Which types of cubic operator raise the lower bound

Example 1: triazene with its N1–N2–N3–H6 dihedral at 20°, in 6-31G

Triazene (H₃N₃, SMILES NN=N, with its heavy atoms numbered from the left), turned about its N2–N3 bond so that the dihedral N1–N2–N3–H6 is 20° (from 0°). Its nuclei are fixed at these points, in Å:
N1 0.008 0.146 −1.036
N2 −0.023 −0.496 0.113
N3 0.039 0.084 1.181
H4 0.085 1.163 −1.087
H5 −0.047 −0.394 −1.881
H6 −0.206 1.097 1.164
We keep 18 electrons in 30 localized RHF/6-31G orbitals, and freeze 6 core electrons. Filled in Hartree–Fock: 1 = p(N1), 2 = σ(N1–N2), 3 = σ(N1–H4), 4 = σ(N1–H5), 5 = sp(N2), 6 = σ(N2–N3), 7 = π(N2–N3), 8 = sp(N3), 9 = σ(N3–H6). Empty: 10 = σ*(N1–N2), 11 = σ*(N1–H4), 12 = σ*(N1–H5), 13 = σ*(N2–N3), 14 = π*(N2–N3), 15 = σ*(N3–H6). Outer (empty, and beyond the valence shells): 16–19 = s, px, py, pz on N1; 20–23 = s, px, py, pz on N2; 24–27 = s, px, py, pz on N3; 28 = s on H4; 29 = s on H5; 30 = s on H6.

H is the Hamiltonian in these orbitals, defined by its integrals rounded to doubles, and E₀ is its lowest singlet energy, in this finite basis and not the continuum. Energies are in millihartree, measured from the Hartree–Fock energy, rounded to −164.90402 hartree. Hartree–Fock means the solution that our iterations reach, which need not be the lowest. Bounds are proved, rounding errors included, and other numbers are only computed. The bounds are rounded outwards, and the windows between them come from the printed numbers, as do percentages. A solve can stop short of its optimum, usually by under 0.1 millihartree, so two solves of the same program can differ slightly.

A lower bound L comes from a semidefinite program that writes H − L as a sum of squares, plus terms that vanish at this electron number and spin. The P, Q and G conditions supply the squares O†O in which O is a sum of terms a_p a_q (P), of terms a†_p a†_q (Q), or of terms a†_p a_q and a constant (G). The T2′ condition supplies (C + u)†(C + u) + (C + v)(C + v)†, whose three-body parts cancel. Here C is a sum of cubic terms a†_p a_q a_r, and u and v are sums of single annihilators. We use the doublet part of T2′, in which C has spin ½ and is a sum of terms E_pq a_r, where E_pq = a†_p↑ a_q↑ + a†_p↓ a_q↓. The dual program minimizes the energy over one- and two-electron density matrices that give the vanishing terms a zero mean and no allowed square a negative one. No real state need have these relaxed density matrices. A square's mean is a quadratic form in its coefficients, so each condition says that this form's matrix has no negative eigenvalue. To write it, we normal-order the terms with respect to Hartree–Fock, and count distinct products of spin-orbital operators as orthonormal.

An upper bound comes from a trial state, for which we try two or more choices of orbitals and starting point, suggested by a rough solve with T2′, and keep the most promising. Apart from the bound, we compute the state's second-order perturbation correction, from a random sample of its terms if there are too many to sum.

A selected-CI trial state of about 500,000 determinants in localized orbitals gives E₀ ≤ −354.9, and second-order perturbation theory would lower its energy by 8.4. P, Q and G give E₀ ≥ −479.4, so the window between the bounds is 124.5 wide.

The whole T2′ matrix has rows for 30³ = 27000 index triples pqr. It gives E₀ ≥ −367.8, a window of 12.9. We now build it up by type, with u and v ranging over all orbitals. We sort the orbitals into classes: c = 7, 14 (most correlated, with an occupation in the trial state more than 0.06 from Hartree–Fock's); f = 1–6, 8, 9 (other filled); e = 10–13, 15 (other empty valence); o = 16–30 (outer). A pattern such as o†co stands for the terms a†_p a_q a_r with p in o, one of q and r in c and the other in o, and ∗ is any orbital. Each round tries adding each of several patterns, and keeps the one that gains most per new triple. We stop after 11 rounds, or sooner if we have 94% of the whole matrix's gain or fewer than three candidates.

Before trying a change, we find the lowest and the fifth-lowest eigenvalue of the enlarged T2′ matrix at the present relaxed density matrices, in thousandths. A negative eigenvalue is a violation, and any above −0.05 is shown as 0.

We consider the patterns with at most one ∗. A round's candidates are those that hold under 45% of all triples and would add something, counting as one any that would add the same triples. If that makes 20 or more, we cut them down to those that would add at least 10% to our triples, or at least 2% of all triples. If there are more than twelve candidates, we make a quick estimate of the lowest eigenvalue with each, and try the seven with the lowest ratio of that to (new triples)^0.6, and four others at random.

Round 1. We try 11 of the 66 candidates.
pattern | new triples | lowest eigenvalue | fifth
c†ff | 128 | 0 | 0
c†fe | 160 | −3.6 | −1.1
c†f∗ | 832 | −7.3 | −3.8
c†e∗ | 550 | −4.1 | −1.9
f†fe | 640 | −5.7 | −3.6
f†e∗ | 2200 | −12.1 | −6.4
e†c∗ | 580 | −2.1 | 0
e†ff | 320 | −3.1 | 0
e†fe | 400 | −4.2 | −2.1
∗†ff | 1920 | −18.2 | −6.8
∗†eo | 4500 | −0.7 | −0.3
Gains (here and below, from the unrounded bounds), largest first: ∗†ff 15.6, f†e∗ 8.5, f†fe 1.8, c†f∗ 1.1, e†fe 0.63, c†e∗ 0.36, e†ff 0.26, c†fe 0.20, ∗†eo 0.04, e†c∗ 0.03, c†ff 0.00.
We add ∗†ff, which makes 1920 triples and gives E₀ ≥ −463.9, a window of 109.0.

Round 2, with ∗†ff. We try 11 of the 47 candidates.
pattern | new triples | lowest eigenvalue | fifth
c†c∗ | 232 | −17.2 | −5.3
c†f∗ | 704 | −10.4 | −6.1
f†c∗ | 928 | −13.9 | −5.8
f†fe | 640 | −10.2 | −5.1
f†eo | 1200 | −2.5 | −1.1
e†c∗ | 580 | −8.6 | −2.2
o†ce | 300 | −0.9 | −0.6
o†c∗ | 1740 | −4.5 | −2.7
o†fo | 3600 | −3.6 | −2.2
∗†cf | 960 | −15.3 | −8.5
∗†ce | 600 | −9.8 | −3.6
Gains, largest first: ∗†cf 20.7, c†c∗ 13.8, f†fe 11.6, c†f∗ 11.3, o†c∗ 7.4, f†c∗ 5.4, ∗†ce 4.5, o†fo 3.5, e†c∗ 2.0, o†ce 0.58, f†eo 0.55.
We add c†c∗, which makes 2152 triples and gives E₀ ≥ −450.1, a window of 95.2.

Round 3, with ∗†ff and c†c∗. We try 11 of the 45 candidates.
pattern | new triples | lowest eigenvalue | fifth
f†cf | 256 | −6.4 | −2.0
f†c∗ | 928 | −11.9 | −4.7
f†fe | 640 | −9.8 | −4.5
f†e∗ | 2200 | −12.0 | −7.7
e†c∗ | 580 | −5.1 | −2.5
e†fe | 400 | −6.5 | −3.9
o†cf | 480 | −4.4 | −2.2
o†fe | 1200 | −3.9 | −2.4
o†e∗ | 4125 | −7.3 | −4.6
∗†cf | 896 | −13.6 | −5.1
∗†fe | 2400 | −12.4 | −7.7
Gains, largest first: f†e∗ 20.7, ∗†fe 20.1, ∗†cf 13.3, o†e∗ 12.5, f†fe 8.4, o†cf 8.0, e†fe 7.0, f†c∗ 6.0, o†fe 5.4, e†c∗ 3.7, f†cf 2.1.
We add e†fe, which makes 2552 triples and gives E₀ ≥ −443.1, a window of 88.2.

Round 4, with ∗†ff, c†c∗ and e†fe. We try 11 of the 44 candidates.
pattern | new triples | lowest eigenvalue | fifth
c†e∗ | 510 | −4.5 | −2.2
f†cf | 256 | −5.5 | −1.9
f†c∗ | 928 | −11.5 | −4.2
f†fe | 640 | −7.1 | −2.9
e†c∗ | 580 | −4.8 | −2.7
o†cf | 480 | −4.5 | −2.4
o†co | 900 | −2.7 | −1.5
o†fe | 1200 | −3.3 | −1.6
o†eo | 2250 | −5.1 | −1.8
∗†cf | 896 | −12.0 | −5.3
∗†ce | 560 | −4.5 | −1.2
Gains, largest first: ∗†cf 14.4, o†cf 8.8, f†c∗ 7.6, f†fe 6.8, o†fe 5.4, o†eo 4.6, e†c∗ 4.3, o†co 3.5, c†e∗ 3.0, ∗†ce 2.7, f†cf 2.3.
We add o†cf, which makes 3032 triples and gives E₀ ≥ −434.3, a window of 79.4.

Round 5, with ∗†ff, c†c∗, e†fe and o†cf. We try 11 of the 39 candidates.
pattern | new triples | lowest eigenvalue | fifth
c†e∗ | 510 | −4.2 | −1.8
f†c∗ | 928 | −10.7 | −4.1
f†fe | 640 | −7.8 | −3.2
f†e∗ | 2200 | −10.3 | −7.2
e†c∗ | 580 | −6.1 | −2.6
e†f∗ | 1360 | −5.7 | −3.5
o†eo | 2250 | −4.8 | −1.7
o†e∗ | 4125 | −6.2 | −3.5
o†o∗ | 10125 | −7.1 | −4.5
∗†cf | 416 | −10.6 | −2.9
∗†ee | 750 | −5.7 | −3.6
Gains, largest first: o†o∗ 19.5, f†e∗ 17.3, o†e∗ 12.3, e†f∗ 10.4, f†c∗ 7.8, f†fe 6.3, ∗†cf 5.5, e†c∗ 5.3, ∗†ee 5.3, o†eo 3.7, c†e∗ 2.7.
We add ∗†cf, which makes 3448 triples and gives E₀ ≥ −428.8, a window of 73.9.

Round 6, with ∗†ff, c†c∗, e†fe, o†cf and ∗†cf. We try 11 of the 37 candidates.
pattern | new triples | lowest eigenvalue | fifth
c†e∗ | 510 | −3.9 | −1.3
f†c∗ | 672 | −5.0 | −1.8
f†fe | 640 | −7.5 | −3.1
f†e∗ | 2200 | −10.0 | −6.1
e†c∗ | 420 | −3.8 | −1.7
e†o∗ | 3375 | −5.6 | −3.6
o†co | 900 | −2.8 | −1.7
o†oo | 3375 | −1.5 | −1.0
∗†ce | 560 | −4.1 | −1.6
∗†fe | 2000 | −7.9 | −4.4
∗†ee | 750 | −5.6 | −3.3
Gains, largest first: f†e∗ 16.9, ∗†fe 13.5, e†o∗ 13.0, f†fe 6.5, ∗†ee 5.3, f†c∗ 4.8, o†oo 4.6, o†co 4.0, ∗†ce 2.8, c†e∗ 2.6, e†c∗ 2.6.
We add f†fe, which makes 4088 triples and gives E₀ ≥ −422.3, a window of 67.4.

Round 7, with ∗†ff, c†c∗, e†fe, o†cf, ∗†cf and f†fe. We try 11 of the 34 candidates.
pattern | new triples | lowest eigenvalue | fifth
c†f∗ | 640 | −4.6 | −1.4
c†e∗ | 510 | −4.1 | −0.9
c†oo | 450 | −2.5 | −0.3
f†c∗ | 672 | −4.1 | −1.8
f†e∗ | 1560 | −5.3 | −3.3
f†o∗ | 5400 | −5.6 | −3.0
e†c∗ | 420 | −3.0 | −1.2
e†fo | 1200 | −3.4 | −1.8
e†e∗ | 975 | −1.4 | −1.0
o†f∗ | 4800 | −5.6 | −3.8
∗†fe | 1360 | −5.0 | −2.0
Gains, largest first: o†f∗ 19.3, f†o∗ 15.3, f†e∗ 10.5, e†fo 8.0, ∗†fe 7.0, f†c∗ 4.4, c†f∗ 4.0, e†e∗ 2.7, e†c∗ 2.4, c†e∗ 2.2, c†oo 1.2.
We add f†e∗, which makes 5648 triples and gives E₀ ≥ −411.8, a window of 56.9.

Round 8, with ∗†ff, c†c∗, e†fe, o†cf, ∗†cf, f†fe and f†e∗. We try 11 of the 25 candidates.
pattern | new triples | lowest eigenvalue | fifth
c†f∗ | 640 | −4.0 | −1.0
c†o∗ | 1230 | −4.7 | −1.4
f†oo | 1800 | −3.7 | −2.2
e†fo | 1200 | −2.2 | −1.4
o†co | 900 | −2.8 | −1.6
o†c∗ | 1260 | −3.9 | −2.3
o†e∗ | 4125 | −3.3 | −2.6
∗†co | 1680 | −4.2 | −2.3
∗†fe | 1360 | −4.2 | −1.8
∗†fo | 7200 | −5.9 | −3.8
∗†eo | 3300 | −2.0 | −1.4
Gains, largest first: ∗†fo 22.2, o†e∗ 9.9, o†c∗ 8.5, f†oo 8.2, ∗†co 7.0, e†fo 6.2, c†o∗ 5.3, ∗†fe 5.1, ∗†eo 5.0, o†co 4.2, c†f∗ 3.2.
We add o†c∗, which makes 6908 triples and gives E₀ ≥ −403.3, a window of 48.4.

Round 9, with ∗†ff, c†c∗, e†fe, o†cf, ∗†cf, f†fe, f†e∗ and o†c∗. We try 11 of the 23 candidates.
pattern | new triples | lowest eigenvalue | fifth
c†f∗ | 640 | −3.5 | −0.9
c†o∗ | 1230 | −1.5 | −0.8
f†oo | 1800 | −2.6 | −1.8
f†o∗ | 4200 | −4.1 | −2.3
e†oo | 1125 | −1.0 | −0.5
o†fe | 1200 | −2.3 | −1.5
o†f∗ | 4800 | −3.9 | −3.0
o†e∗ | 3825 | −2.9 | −1.9
∗†co | 780 | −2.1 | −0.7
∗†fe | 1360 | −3.7 | −1.9
∗†ee | 550 | −2.4 | −0.9
Gains, largest first: o†f∗ 17.9, f†o∗ 12.2, o†e∗ 8.8, f†oo 6.6, ∗†fe 5.8, o†fe 4.8, c†o∗ 3.7, c†f∗ 3.2, ∗†co 2.9, e†oo 1.8, ∗†ee 1.8.
We add c†f∗, which makes 7548 triples and gives E₀ ≥ −400.2, a window of 45.3.

Round 10, with ∗†ff, c†c∗, e†fe, o†cf, ∗†cf, f†fe, f†e∗, o†c∗ and c†f∗. We try 11 of the 21 candidates.
pattern | new triples | lowest eigenvalue | fifth
c†o∗ | 750 | −0.7 | −0.3
f†fo | 1920 | −1.0 | −0.5
f†oo | 1800 | −2.4 | −1.7
f†o∗ | 4200 | −3.4 | −2.1
e†e∗ | 975 | −1.6 | −0.8
e†oo | 1125 | −1.1 | −0.6
o†fe | 1200 | −2.5 | −1.5
o†fo | 3600 | −3.5 | −2.6
∗†co | 780 | −1.3 | −0.4
∗†ee | 550 | −2.1 | −0.9
∗†eo | 3300 | −1.8 | −1.1
Gains, largest first: o†fo 13.0, f†o∗ 11.3, f†oo 6.2, o†fe 4.8, ∗†eo 4.6, f†fo 3.6, e†e∗ 2.5, ∗†co 2.0, e†oo 1.9, c†o∗ 1.7, ∗†ee 1.7.
We add o†fe, which makes 8748 triples and gives E₀ ≥ −395.4, a window of 40.5.

Round 11, with ∗†ff, c†c∗, e†fe, o†cf, ∗†cf, f†fe, f†e∗, o†c∗, c†f∗ and o†fe. We try 11 of the 19 candidates.
pattern | new triples | lowest eigenvalue | fifth
c†o∗ | 750 | −0.6 | −0.2
f†oo | 1800 | −2.3 | −1.6
f†o∗ | 4200 | −3.2 | −2.0
e†e∗ | 975 | −1.5 | −0.9
e†o∗ | 3375 | −1.6 | −1.3
o†fo | 3600 | −3.4 | −2.5
o†eo | 2250 | −1.6 | −0.9
∗†co | 780 | −1.2 | −0.4
∗†fo | 6720 | −3.9 | −2.8
∗†ee | 550 | −1.8 | −1.0
∗†eo | 3300 | −1.8 | −1.1
Gains, largest first: ∗†fo 16.7, o†fo 12.6, f†o∗ 10.4, e†o∗ 6.6, f†oo 5.8, ∗†eo 4.4, o†eo 2.7, e†e∗ 2.5, ∗†ee 2.0, ∗†co 2.0, c†o∗ 1.4.
We add ∗†ee, which makes 9298 triples and gives E₀ ≥ −393.4, a window of 38.5.

So 34% of the triples gain 86.0 of the possible 111.6, or 77%.

Example 2: diaziridine with its N3–H7 bond stretched to 2.20 Å, in 6-31G

The definitions and methods carry over from above, with every symbol now referring to this example.

Diaziridine (CH₄N₂, SMILES C1NN1, with its heavy atoms numbered from the left), with its N3–H7 bond stretched from 1.02 to 2.20 Å. Its nuclei are fixed at these points, in Å:
C 0.029 −0.049 0.805
N2 −0.165 0.759 −0.354
N3 0.251 −0.622 −0.482
H4 −0.87 −0.298 1.36
H5 0.915 0.087 1.417
H6 0.63 1.365 −0.556
H7 −1.451 −1.818 −1.199
We keep 18 electrons in 32 localized RHF/6-31G orbitals, and freeze 6 core electrons. Filled in Hartree–Fock: 1 = σ(C–N2), 2 = σ(C–N3), 3 = σ(C–H4), 4 = σ(C–H5), 5 = sp(N2), 6 = σ(N2–N3), 7 = σ(N2–H6), 8 = sp(N3), 9 = σ(N3–H7). Empty: 10 = σ*(C–N2), 11 = σ*(C–N3), 12 = σ*(C–H4), 13 = σ*(C–H5), 14 = σ*(N2–N3), 15 = σ*(N2–H6), 16 = σ*(N3–H7). Outer (empty, and beyond the valence shells): 17–20 = s, px, py, pz on C; 21–24 = s, px, py, pz on N2; 25–28 = s, px, py, pz on N3; 29 = s on H4; 30 = s on H5; 31 = s on H6; 32 = s on H7.

Energies are in millihartree, measured from the Hartree–Fock energy, rounded to −148.69634 hartree.

A selected-CI trial state of about 1.7 million determinants in localized orbitals gives E₀ ≤ −427.5, and second-order perturbation theory would lower its energy by 9.9. P, Q and G give E₀ ≥ −561.1, so the window between the bounds is 133.6 wide.

The whole T2′ matrix has rows for 32³ = 32768 index triples pqr. It gives E₀ ≥ −442.4, a window of 14.9. We now build it up by type, with u and v ranging over all orbitals. We sort the orbitals into classes: f = 1–9 (filled); e = 10–16 (empty valence); o = 17–32 (outer). A pattern such as o†fo stands for the terms a†_p a_q a_r with p in o, one of q and r in f and the other in o.

We consider the patterns with a class for every index.

Round 1. We try 11 of the 18 candidates.
pattern | new triples | lowest eigenvalue | fifth
f†ff | 729 | −5.4 | −3.1
f†fe | 1134 | −10.8 | −7.1
f†fo | 2592 | −0.5 | −0.1
f†ee | 441 | −10.0 | −3.4
f†eo | 2016 | 0 | 0
e†ff | 567 | −19.0 | −8.7
e†fe | 882 | −8.2 | −5.4
e†ee | 343 | 0 | 0
o†ff | 1296 | −0.6 | 0
o†fo | 4608 | −0.4 | −0.1
o†oo | 4096 | 0 | 0
Gains (here and below, from the unrounded bounds), largest first: e†ff 6.9, f†fe 5.4, e†fe 3.4, f†ee 2.6, f†ff 0.32, o†ff 0.06, o†fo 0.01, f†fo 0.00, f†eo 0.00, e†ee 0.00, o†oo 0.00.
We add e†ff, which makes 567 triples and gives E₀ ≥ −554.2, a window of 126.7.

Round 2, with e†ff. We try 11 of the 17 candidates.
pattern | new triples | lowest eigenvalue | fifth
f†ff | 729 | −12.3 | −5.9
f†fe | 1134 | −17.0 | −9.6
f†fo | 2592 | −4.1 | −2.7
f†ee | 441 | −5.2 | −0.3
e†fe | 882 | −10.1 | −6.2
e†ee | 343 | −8.5 | −4.9
e†eo | 1568 | −2.9 | −1.4
e†oo | 1792 | −0.7 | −0.3
o†ff | 1296 | −9.2 | −5.8
o†ee | 784 | −3.4 | −2.3
o†eo | 3584 | −6.4 | −3.5
Gains, largest first: o†ff 17.8, f†fe 13.5, f†ff 5.6, o†eo 5.5, e†fe 5.2, f†fo 4.0, o†ee 2.7, e†ee 2.5, e†eo 1.4, f†ee 0.82, e†oo 0.36.
We add o†ff, which makes 1863 triples and gives E₀ ≥ −536.4, a window of 108.9.

Round 3, with e†ff and o†ff. We try 11 of the 16 candidates.
pattern | new triples | lowest eigenvalue | fifth
f†ff | 729 | −15.0 | −7.7
f†fe | 1134 | −17.8 | −10.1
f†fo | 2592 | −3.7 | −2.1
f†ee | 441 | −5.5 | −0.5
f†oo | 2304 | −0.1 | 0
e†fe | 882 | −12.9 | −8.0
e†ee | 343 | −8.8 | −4.8
e†oo | 1792 | −0.7 | −0.4
o†fe | 2016 | −5.7 | −3.4
o†ee | 784 | −3.1 | −2.1
o†eo | 3584 | −5.0 | −2.5
Gains, largest first: f†fe 15.1, f†ff 11.4, e†fe 10.0, o†fe 8.5, f†fo 4.9, o†eo 4.2, e†ee 3.5, o†ee 2.0, f†ee 1.7, e†oo 0.79, f†oo 0.09.
We add f†ff, which makes 2592 triples and gives E₀ ≥ −525.0, a window of 97.5.

Round 4, with e†ff, o†ff and f†ff. We try 11 of the 15 candidates.
pattern | new triples | lowest eigenvalue | fifth
f†fe | 1134 | −15.8 | −9.0
f†fo | 2592 | −3.1 | −1.8
f†ee | 441 | −10.5 | −5.8
f†eo | 2016 | −3.7 | −1.3
e†fe | 882 | −13.6 | −9.4
e†fo | 2016 | −5.2 | −2.5
e†ee | 343 | −8.1 | −4.4
e†eo | 1568 | −2.6 | −1.7
e†oo | 1792 | −0.8 | −0.6
o†fe | 2016 | −6.2 | −3.9
o†ee | 784 | −3.0 | −2.0
Gains, largest first: e†fe 16.0, f†fe 13.2, o†fe 11.2, f†ee 5.9, f†fo 4.8, e†fo 4.3, e†ee 3.4, e†eo 2.9, o†ee 2.1, f†eo 1.6, e†oo 1.0.
We add e†fe, which makes 3474 triples and gives E₀ ≥ −508.9, a window of 81.4.

Round 5, with e†ff, o†ff, f†ff and e†fe. We try 11 of the 14 candidates.
pattern | new triples | lowest eigenvalue | fifth
f†fe | 1134 | −11.5 | −6.8
f†ee | 441 | −10.1 | −4.6
f†eo | 2016 | −4.5 | −2.2
f†oo | 2304 | −2.5 | −1.7
e†fo | 2016 | −6.4 | −4.0
e†ee | 343 | −8.9 | −4.4
e†oo | 1792 | −1.6 | −1.1
o†fe | 2016 | −5.6 | −3.0
o†ee | 784 | −2.9 | −1.7
o†eo | 3584 | −4.9 | −2.5
o†oo | 4096 | −1.6 | −1.0
Gains, largest first: o†fe 12.2, f†fe 11.0, e†fo 9.9, f†eo 6.8, f†ee 6.7, o†eo 4.7, o†oo 4.4, f†oo 3.8, e†ee 2.4, e†oo 2.2, o†ee 1.9.
We add f†ee, which makes 3915 triples and gives E₀ ≥ −502.2, a window of 74.7.

Round 6, with e†ff, o†ff, f†ff, e†fe and f†ee. We try 11 of the 13 candidates.
pattern | new triples | lowest eigenvalue | fifth
f†fe | 1134 | −8.8 | −5.1
f†eo | 2016 | −6.1 | −3.7
e†fo | 2016 | −7.0 | −4.5
e†ee | 343 | −5.8 | −2.9
e†eo | 1568 | −2.2 | −1.1
e†oo | 1792 | −1.8 | −1.3
o†fe | 2016 | −5.9 | −2.9
o†fo | 4608 | −5.7 | −4.0
o†ee | 784 | −2.6 | −1.5
o†eo | 3584 | −4.1 | −1.9
o†oo | 4096 | −1.7 | −1.0
Gains, largest first: o†fo 17.5, o†fe 12.4, e†fo 11.9, f†eo 11.0, f†fe 8.8, o†oo 4.7, o†eo 4.5, e†eo 2.5, e†oo 2.5, e†ee 2.2, o†ee 1.7.
We add f†fe, which makes 5049 triples and gives E₀ ≥ −493.5, a window of 66.0.

Round 7, with e†ff, o†ff, f†ff, e†fe, f†ee and f†fe.
pattern | new triples | lowest eigenvalue | fifth
f†fo | 2592 | −1.7 | −1.2
f†eo | 2016 | −5.7 | −3.6
f†oo | 2304 | −3.2 | −2.2
e†fo | 2016 | −4.9 | −3.2
e†ee | 343 | −3.2 | −1.3
e†eo | 1568 | −1.9 | −0.5
e†oo | 1792 | −1.9 | −1.2
o†fe | 2016 | −5.8 | −3.2
o†fo | 4608 | −6.4 | −4.0
o†ee | 784 | −2.0 | −1.3
o†eo | 3584 | −2.8 | −2.1
o†oo | 4096 | −2.1 | −1.2
Gains, largest first: o†fo 18.4, o†fe 12.3, e†fo 12.1, f†eo 11.0, f†oo 5.7, f†fo 5.6, o†oo 5.3, o†eo 4.9, e†oo 2.6, e†eo 1.9, o†ee 1.6, e†ee 1.5.
We add o†fe, which makes 7065 triples and gives E₀ ≥ −481.2, a window of 53.7.

Round 8, with e†ff, o†ff, f†ff, e†fe, f†ee, f†fe and o†fe.
pattern | new triples | lowest eigenvalue | fifth
f†fo | 2592 | −1.5 | −1.1
f†eo | 2016 | −4.6 | −3.2
f†oo | 2304 | −2.9 | −1.9
e†fo | 2016 | −4.2 | −2.8
e†ee | 343 | −2.9 | −1.0
e†eo | 1568 | −1.5 | −0.4
e†oo | 1792 | −1.1 | −0.3
o†fo | 4608 | −6.3 | −3.8
o†ee | 784 | −3.3 | −1.7
o†eo | 3584 | −2.3 | −2.0
o†oo | 4096 | −1.8 | −1.2
Gains, largest first: o†fo 17.6, e†fo 11.6, f†eo 9.7, f†oo 5.3, f†fo 4.5, o†eo 4.5, o†oo 3.0, o†ee 2.7, e†eo 1.6, e†ee 1.5, e†oo 1.3.
We add e†fo, which makes 9081 triples and gives E₀ ≥ −469.5, a window of 42.0.

Round 9, with e†ff, o†ff, f†ff, e†fe, f†ee, f†fe, o†fe and e†fo.
pattern | new triples | lowest eigenvalue | fifth
f†fo | 2592 | −1.2 | −0.9
f†eo | 2016 | −2.4 | −1.1
f†oo | 2304 | −1.7 | −1.2
e†ee | 343 | −2.8 | −0.9
e†eo | 1568 | −1.4 | −0.4
e†oo | 1792 | −1.0 | −0.2
o†fo | 4608 | −4.7 | −3.1
o†ee | 784 | −3.2 | −1.5
o†eo | 3584 | −2.1 | −1.4
o†oo | 4096 | −1.5 | −0.8
Gains, largest first: o†fo 12.8, f†eo 4.7, f†fo 4.1, f†oo 3.9, o†eo 3.0, o†oo 2.4, o†ee 2.2, e†ee 1.5, e†eo 1.4, e†oo 0.94.
We add e†ee, which makes 9424 triples and gives E₀ ≥ −468.1, a window of 40.6.

Round 10, with e†ff, o†ff, f†ff, e†fe, f†ee, f†fe, o†fe, e†fo and e†ee.
pattern | new triples | lowest eigenvalue | fifth
f†fo | 2592 | −1.2 | −0.9
f†eo | 2016 | −2.3 | −1.0
f†oo | 2304 | −1.7 | −1.1
e†eo | 1568 | −0.4 | −0.2
e†oo | 1792 | −0.9 | −0.1
o†fo | 4608 | −4.6 | −3.1
o†ee | 784 | −3.2 | −1.1
o†eo | 3584 | −2.1 | −1.4
o†oo | 4096 | −1.8 | −0.9
Gains, largest first: o†fo 12.7, f†eo 4.7, f†fo 4.2, f†oo 3.8, o†eo 3.3, o†oo 2.7, o†ee 2.0, e†eo 1.2, e†oo 0.89.
We add o†fo, which makes 14032 triples and gives E₀ ≥ −455.4, a window of 27.9.

Round 11, with e†ff, o†ff, f†ff, e†fe, f†ee, f†fe, o†fe, e†fo, e†ee and o†fo.
pattern | new triples | lowest eigenvalue | fifth
f†fo | 2592 | −0.5 | −0.3
f†eo | 2016 | −1.9 | −0.9
f†oo | 2304 | −0.7 | −0.3
e†eo | 1568 | −0.2 | −0.1
e†oo | 1792 | −0.6 | −0.1
o†ee | 784 | −2.6 | −1.1
o†eo | 3584 | −1.2 | −0.8
o†oo | 4096 | −1.4 | −0.8
Gains, largest first: f†eo 4.7, f†fo 2.2, o†eo 2.0, o†ee 1.9, o†oo 1.8, f†oo 1.4, e†eo 0.90, e†oo 0.56.
We add o†ee, which makes 14816 triples and gives E₀ ≥ −453.5, a window of 26.0.

So 45% of the triples gain 107.6 of the possible 118.7, or 91%.

Example 3: diazomethane with its N2–N3 bond stretched to 1.60 Å, in 6-31G

The definitions and methods carry over from above, with every symbol now referring to this example.

Diazomethane (CH₂N₂, SMILES C=[N+]=[N-], with its heavy atoms numbered from the left), with its N2–N3 bond stretched from 1.13 to 1.60 Å. Its nuclei are fixed at these points, in Å:
C 0 0 1.258
N2 0 0 0.005
N3 0 0 −1.595
H4 0 −0.931 1.789
H5 0 0.931 1.789
We keep 16 electrons in 28 localized RHF/6-31G orbitals, and freeze 6 core electrons. Filled in Hartree–Fock: 1 = σ(C–N2), 2 = πx(C–N2), 3 = σ(C–H4), 4 = σ(C–H5), 5 = σ(N2–N3), 6 = πy(N2–N3), 7 = s(N3), 8 = px(N3). Empty: 9 = σ*(C–N2), 10 = πx*(C–N2), 11 = σ*(C–H4), 12 = σ*(C–H5), 13 = σ*(N2–N3), 14 = πy*(N2–N3). Outer (empty, and beyond the valence shells): 15–18 = s, px, py, pz on C; 19–22 = s, px, py, pz on N2; 23–26 = s, px, py, pz on N3; 27 = s on H4; 28 = s on H5.

Energies are in millihartree, measured from the Hartree–Fock energy, rounded to −147.62110 hartree.

A selected-CI trial state of about 2 million determinants in localized orbitals gives E₀ ≤ −383.1, and second-order perturbation theory would lower its energy by 3.6. P, Q and G give E₀ ≥ −509.8, so the window between the bounds is 126.7 wide.

The whole T2′ matrix has rows for 28³ = 21952 index triples pqr. It gives E₀ ≥ −394.8, a window of 11.7. We now build it up by type, with u and v ranging over all orbitals. We sort the orbitals into classes: n = 7, 8 (filled, on one atom); f = 1–6 (other filled); e = 9–14 (empty valence); o = 15–28 (outer). A pattern such as o†no stands for the terms a†_p a_q a_r with p in o, one of q and r in n and the other in o, and ∗ is any orbital.

We consider the patterns with at most one ∗.

Round 1. We try 11 of the 66 candidates.
pattern | new triples | lowest eigenvalue | fifth
n†fe | 144 | −3.5 | 0
n†oo | 392 | 0 | 0
f†ee | 216 | −8.3 | 0
f†e∗ | 1800 | −20.5 | −10.1
e†ne | 144 | 0 | 0
e†ff | 216 | −6.7 | 0
e†f∗ | 1800 | −19.9 | −8.9
o†eo | 2352 | −0.1 | 0
∗†ff | 1008 | −11.7 | −3.2
∗†ee | 1008 | −13.6 | −2.8
∗†eo | 4704 | −0.3 | −0.2
Gains (here and below, from the unrounded bounds), largest first: f†e∗ 12.6, e†f∗ 10.3, ∗†ff 8.8, ∗†ee 3.2, e†ff 1.8, f†ee 1.2, n†fe 0.04, n†oo 0.00, e†ne 0.00, o†eo 0.00, ∗†eo 0.00.
We add ∗†ff, which makes 1008 triples and gives E₀ ≥ −500.9, a window of 117.8.

Round 2, with ∗†ff. We try 11 of the 54 candidates.
pattern | new triples | lowest eigenvalue | fifth
n†n∗ | 216 | −12.2 | −2.9
f†fe | 432 | −12.9 | −7.5
f†ee | 216 | −11.3 | −4.3
f†oo | 1176 | −0.9 | −0.1
e†nf | 144 | −19.8 | −1.3
e†n∗ | 648 | −38.5 | −2.9
o†nf | 336 | −1.4 | −0.6
o†no | 784 | −1.6 | −0.3
∗†nf | 672 | −25.1 | −2.9
∗†ne | 672 | −22.0 | −3.5
∗†fo | 4704 | −5.5 | −3.0
Gains, largest first: f†fe 7.9, e†n∗ 6.2, ∗†nf 6.0, ∗†fo 5.8, ∗†ne 4.2, f†ee 3.8, e†nf 3.1, n†n∗ 3.0, o†nf 1.3, o†no 0.35, f†oo 0.12.
We add e†nf, which makes 1152 triples and gives E₀ ≥ −497.8, a window of 114.7.

Round 3, with ∗†ff and e†nf. We try 11 of the 51 candidates.
pattern | new triples | lowest eigenvalue | fifth
n†n∗ | 216 | −23.2 | −3.2
f†fe | 432 | −17.4 | −7.8
f†ee | 216 | −11.4 | −6.4
f†e∗ | 1800 | −26.4 | −14.5
e†ne | 144 | −22.1 | −1.2
e†no | 336 | −2.9 | −0.2
e†n∗ | 504 | −25.0 | −2.1
e†fe | 432 | −20.1 | −6.9
o†fe | 1008 | −4.8 | −2.4
o†o∗ | 8232 | −7.1 | −3.6
∗†ne | 672 | −31.5 | −4.6
Gains, largest first: f†e∗ 20.5, e†fe 9.8, o†o∗ 8.5, f†fe 8.2, o†fe 6.1, ∗†ne 5.2, n†n∗ 4.4, f†ee 4.2, e†n∗ 3.1, e†ne 1.8, e†no 0.42.
We add e†fe, which makes 1584 triples and gives E₀ ≥ −488.1, a window of 105.0.

Round 4, with ∗†ff, e†nf and e†fe. We try 11 of the 45 candidates.
pattern | new triples | lowest eigenvalue | fifth
n†n∗ | 216 | −23.2 | −4.4
n†e∗ | 600 | −15.4 | −7.5
f†ee | 216 | −9.6 | −5.4
e†n∗ | 504 | −25.2 | −5.9
e†ee | 216 | −10.7 | −3.7
e†e∗ | 1368 | −30.3 | −8.0
e†oo | 1176 | −1.3 | −0.6
e†o∗ | 3528 | −7.4 | −4.8
o†nf | 336 | −2.2 | −1.1
o†ne | 336 | −2.4 | −0.9
∗†ne | 672 | −33.7 | −7.6
Gains, largest first: e†o∗ 10.7, ∗†ne 9.0, e†e∗ 8.7, n†e∗ 7.4, n†n∗ 6.7, f†ee 5.5, e†n∗ 5.3, e†ee 3.4, o†nf 2.3, e†oo 1.3, o†ne 1.1.
We add n†n∗, which makes 1800 triples and gives E₀ ≥ −481.3, a window of 98.2.

Round 5, with ∗†ff, e†nf, e†fe and n†n∗. We try 11 of the 44 candidates.
pattern | new triples | lowest eigenvalue | fifth
f†no | 336 | −0.6 | −0.3
f†fe | 432 | −12.5 | −6.4
f†ee | 216 | −12.3 | −5.6
e†n∗ | 504 | −17.5 | −5.3
e†ee | 216 | −7.2 | −2.9
e†e∗ | 1368 | −20.7 | −7.2
o†fe | 1008 | −3.5 | −2.5
o†f∗ | 3696 | −5.7 | −4.7
o†o∗ | 8232 | −6.2 | −4.9
∗†ne | 624 | −20.7 | −4.5
∗†ee | 1008 | −19.4 | −7.0
Gains, largest first: o†f∗ 19.6, o†o∗ 18.7, ∗†ee 13.3, o†fe 9.0, e†e∗ 8.7, f†fe 7.6, f†ee 7.3, e†n∗ 5.8, ∗†ne 5.7, e†ee 3.4, f†no 0.48.
We add f†ee, which makes 2016 triples and gives E₀ ≥ −474.1, a window of 91.0.

Round 6, with ∗†ff, e†nf, e†fe, n†n∗ and f†ee. We try 11 of the 43 candidates.
pattern | new triples | lowest eigenvalue | fifth
n†eo | 336 | −2.8 | −0.4
n†e∗ | 552 | −12.8 | −4.7
f†fe | 432 | −11.6 | −5.3
f†o∗ | 3528 | −8.7 | −6.0
e†n∗ | 504 | −16.1 | −4.2
e†ee | 216 | −7.9 | −2.4
e†e∗ | 1368 | −19.6 | −5.0
e†o∗ | 3528 | −7.1 | −5.9
∗†nf | 480 | −4.7 | −2.4
∗†ne | 624 | −20.4 | −3.8
∗†fe | 1584 | −22.9 | −7.7
Gains, largest first: f†o∗ 16.7, ∗†fe 16.4, e†o∗ 15.1, e†e∗ 8.0, f†fe 5.8, e†n∗ 5.6, n†e∗ 5.3, ∗†ne 5.3, ∗†nf 4.3, e†ee 3.1, n†eo 1.6.
We add e†ee, which makes 2232 triples and gives E₀ ≥ −471.0, a window of 87.9.

Round 7, with ∗†ff, e†nf, e†fe, n†n∗, f†ee and e†ee. We try 11 of the 42 candidates.
pattern | new triples | lowest eigenvalue | fifth
n†fo | 336 | −1.8 | −0.6
n†e∗ | 552 | −9.8 | −4.9
f†n∗ | 648 | −9.3 | −3.4
f†fe | 432 | −7.3 | −4.0
e†n∗ | 504 | −20.4 | −4.4
e†e∗ | 1152 | −19.9 | −3.0
o†n∗ | 1512 | −6.9 | −3.8
∗†ne | 624 | −27.1 | −4.9
∗†no | 1456 | −4.3 | −3.4
∗†fe | 1584 | −14.8 | −7.3
∗†ee | 576 | −4.3 | −1.8
Gains, largest first: ∗†fe 16.1, o†n∗ 11.4, ∗†no 6.1, e†n∗ 5.6, n†e∗ 5.5, f†fe 5.4, ∗†ne 5.3, e†e∗ 4.9, f†n∗ 3.9, ∗†ee 3.0, n†fo 1.0.
We add f†fe, which makes 2664 triples and gives E₀ ≥ −465.6, a window of 82.5.

Round 8, with ∗†ff, e†nf, e†fe, n†n∗, f†ee, e†ee and f†fe. We try 11 of the 41 candidates.
pattern | new triples | lowest eigenvalue | fifth
n†f∗ | 480 | −8.7 | −2.4
n†e∗ | 552 | −10.9 | −5.1
f†n∗ | 648 | −10.3 | −3.2
f†f∗ | 1152 | −9.2 | −2.6
e†n∗ | 504 | −22.1 | −4.3
e†e∗ | 1152 | −21.5 | −3.1
o†n∗ | 1512 | −7.4 | −3.9
o†fe | 1008 | −3.7 | −2.4
o†fo | 2352 | −5.8 | −3.6
∗†nf | 480 | −9.0 | −2.6
∗†ne | 624 | −27.6 | −5.1
Gains, largest first: o†fo 13.8, o†n∗ 11.9, o†fe 8.9, e†n∗ 5.9, n†e∗ 5.3, ∗†ne 5.3, e†e∗ 4.8, ∗†nf 4.8, f†f∗ 4.5, f†n∗ 4.1, n†f∗ 2.8.
We add e†n∗, which makes 3168 triples and gives E₀ ≥ −459.7, a window of 76.6.

Round 9, with ∗†ff, e†nf, e†fe, n†n∗, f†ee, e†ee, f†fe and e†n∗. We try 11 of the 38 candidates.
pattern | new triples | lowest eigenvalue | fifth
n†fo | 336 | −1.2 | −0.5
n†f∗ | 480 | −3.3 | −1.5
n†e∗ | 552 | −4.9 | −2.4
n†oo | 392 | −3.5 | −0.9
f†n∗ | 648 | −7.3 | −4.0
f†e∗ | 1152 | −6.4 | −3.2
f†o∗ | 3528 | −8.5 | −5.5
o†n∗ | 1512 | −8.3 | −4.3
o†fe | 1008 | −3.7 | −2.3
∗†nf | 480 | −5.3 | −2.8
∗†ne | 480 | −4.2 | −2.3
Gains, largest first: f†o∗ 18.9, o†n∗ 15.0, f†e∗ 9.3, o†fe 9.0, ∗†nf 5.3, n†e∗ 4.3, f†n∗ 3.8, ∗†ne 2.8, n†oo 2.3, n†f∗ 2.2, n†fo 0.86.
We add ∗†nf, which makes 3648 triples and gives E₀ ≥ −454.3, a window of 71.2.

Round 10, with ∗†ff, e†nf, e†fe, n†n∗, f†ee, e†ee, f†fe, e†n∗ and ∗†nf. We try 11 of the 31 candidates.
pattern | new triples | lowest eigenvalue | fifth
n†e∗ | 552 | −5.4 | −2.0
n†oo | 392 | −3.2 | −0.6
f†n∗ | 504 | −4.4 | −2.2
f†fo | 1008 | −1.1 | −0.7
f†eo | 1008 | −5.1 | −2.5
f†e∗ | 1152 | −6.4 | −3.7
e†oo | 1176 | −1.8 | −1.0
o†n∗ | 1176 | −7.2 | −3.8
o†fo | 2352 | −5.5 | −3.6
∗†ne | 480 | −4.0 | −2.4
∗†eo | 4704 | −7.6 | −4.4
Gains, largest first: ∗†eo 17.2, o†fo 13.4, o†n∗ 12.1, f†e∗ 9.2, f†eo 7.9, n†e∗ 4.1, ∗†ne 3.3, f†fo 3.1, e†oo 2.5, f†n∗ 2.2, n†oo 1.9.
We add o†n∗, which makes 4824 triples and gives E₀ ≥ −442.2, a window of 59.1.

Round 11, with ∗†ff, e†nf, e†fe, n†n∗, f†ee, e†ee, f†fe, e†n∗, ∗†nf and o†n∗. We try 11 of the 26 candidates.
pattern | new triples | lowest eigenvalue | fifth
n†e∗ | 552 | −4.4 | −1.3
n†o∗ | 1064 | −1.9 | −0.4
f†n∗ | 504 | −3.8 | −2.4
f†eo | 1008 | −4.6 | −2.4
f†e∗ | 1152 | −6.4 | −3.3
f†oo | 1176 | −2.2 | −1.2
f†o∗ | 3528 | −7.4 | −4.8
o†fe | 1008 | −3.9 | −2.4
o†ee | 504 | −3.1 | −0.7
o†e∗ | 3864 | −5.6 | −3.7
∗†ee | 576 | −3.1 | −1.4
Gains, largest first: o†e∗ 18.3, f†o∗ 16.7, f†e∗ 9.7, o†fe 9.2, f†eo 7.6, f†oo 4.2, n†e∗ 3.9, ∗†ee 3.5, f†n∗ 3.3, n†o∗ 2.1, o†ee 2.0.
We add o†fe, which makes 5832 triples and gives E₀ ≥ −433.0, a window of 49.9.

So 27% of the triples gain 76.8 of the possible 115.0, or 67%.